Proving the ground-state spin of a seven-site cluster with eight bonds as a hopping varies

The seven sites have one orbital each, and the eight bonds are 1–2–3–4–5–6, 1–6, 1–7 and 4–7. The Hamiltonian is H = −t Σ hᵢⱼ + U Σ nᵢ↑nᵢ↓ + V Σ (nᵢ − 1)(nⱼ − 1), where hᵢⱼ = Σσ (c†ᵢσ cⱼσ + h.c.) hops along a bond. Here t = 1, U = 12 and V = 2 on the bonds, so energies are in units of t.

Let H(λ) be this Hamiltonian with the hopping on 2–3 and 5–6 multiplied by λ. E(S) is the finite model's lowest energy with five electrons and total spin S. Which spin is lowest at each point of 0.4 ≤ λ ≤ 1?

Lower bounds are rounded down, intervals where the spin is proved are rounded inwards, and those that contain a crossing outwards. Percentages come from the printed intervals.

Values on a grid prove nothing in between, but each E is a minimum of functions linear in λ, and so is concave. It therefore lies above the chord through any two lower bounds, between their points, and below the straight line ⟨H(λ)⟩ of any one trial state, whose slope is that state's hopping energy on the scaled bonds per unit λ. The lower bounds below come from verified Cholesky factorizations (the numbers of multiplets are 490 for S = 1/2 and 224 for S = 3/2; 0.4 s in all), and the lines from the lowest state at each point, rounded upwards.

λ | E(1/2) ≥ | line above E(1/2) | E(3/2) ≥ | line above E(3/2) | other spins ≥
0.4 | −3.8689 | −3.7309 − 0.3447λ | −3.7123 | −3.3525 − 0.8993λ | −3.2413
0.65 | −3.9765 | −3.6409 − 0.5161λ | −3.9764 | −3.1984 − 1.1966λ | −3.3275
0.7 | −4.0032 | −3.6178 − 0.5503λ | −4.0374 | −3.1656 − 1.2453λ | −3.3467
1 | −4.2655 | −2.8571 − 1.4082λ | −4.4487 | −2.9654 − 1.4831λ | −3.4756

The lines above E(3/2) from λ = 0.7 and 1 meet at λ ≈ 0.8419, at a height of −4.2140. The nearest rival chord, under E(1/2), is at −4.1273 there and clears both ends too, so S = 3/2 on that whole interval. Between λ = 0.7 and 0.65, the chord under E(1/2) minus the line −3.1656 − 1.2453λ above E(3/2) goes from 0.03411 to −0.001455, which gives S = 3/2 from 0.7 down to 0.653. The points were chosen one at a time, each near the middle of a long stretch that was still open. Using every interval's chords and the lines from its two ends, they decide this much:

point added | proved | share of the range left open
0.4 and 1 | S = 1/2 on (0.4, 0.577); S = 3/2 on (0.778, 1) | 34%
0.7 | S = 1/2 on (0.4, 0.635); S = 3/2 on (0.658, 1) | 3.8%
0.65 | S = 1/2 on (0.4, 0.6499); S = 3/2 on (0.6505, 1) | 0.10%

The doublet and the quartet cross somewhere in 0.6499 ≤ λ ≤ 0.6505. At λ = 0.65 their lines' slopes are −0.5161 and −1.1966, so raising λ favours the quartet.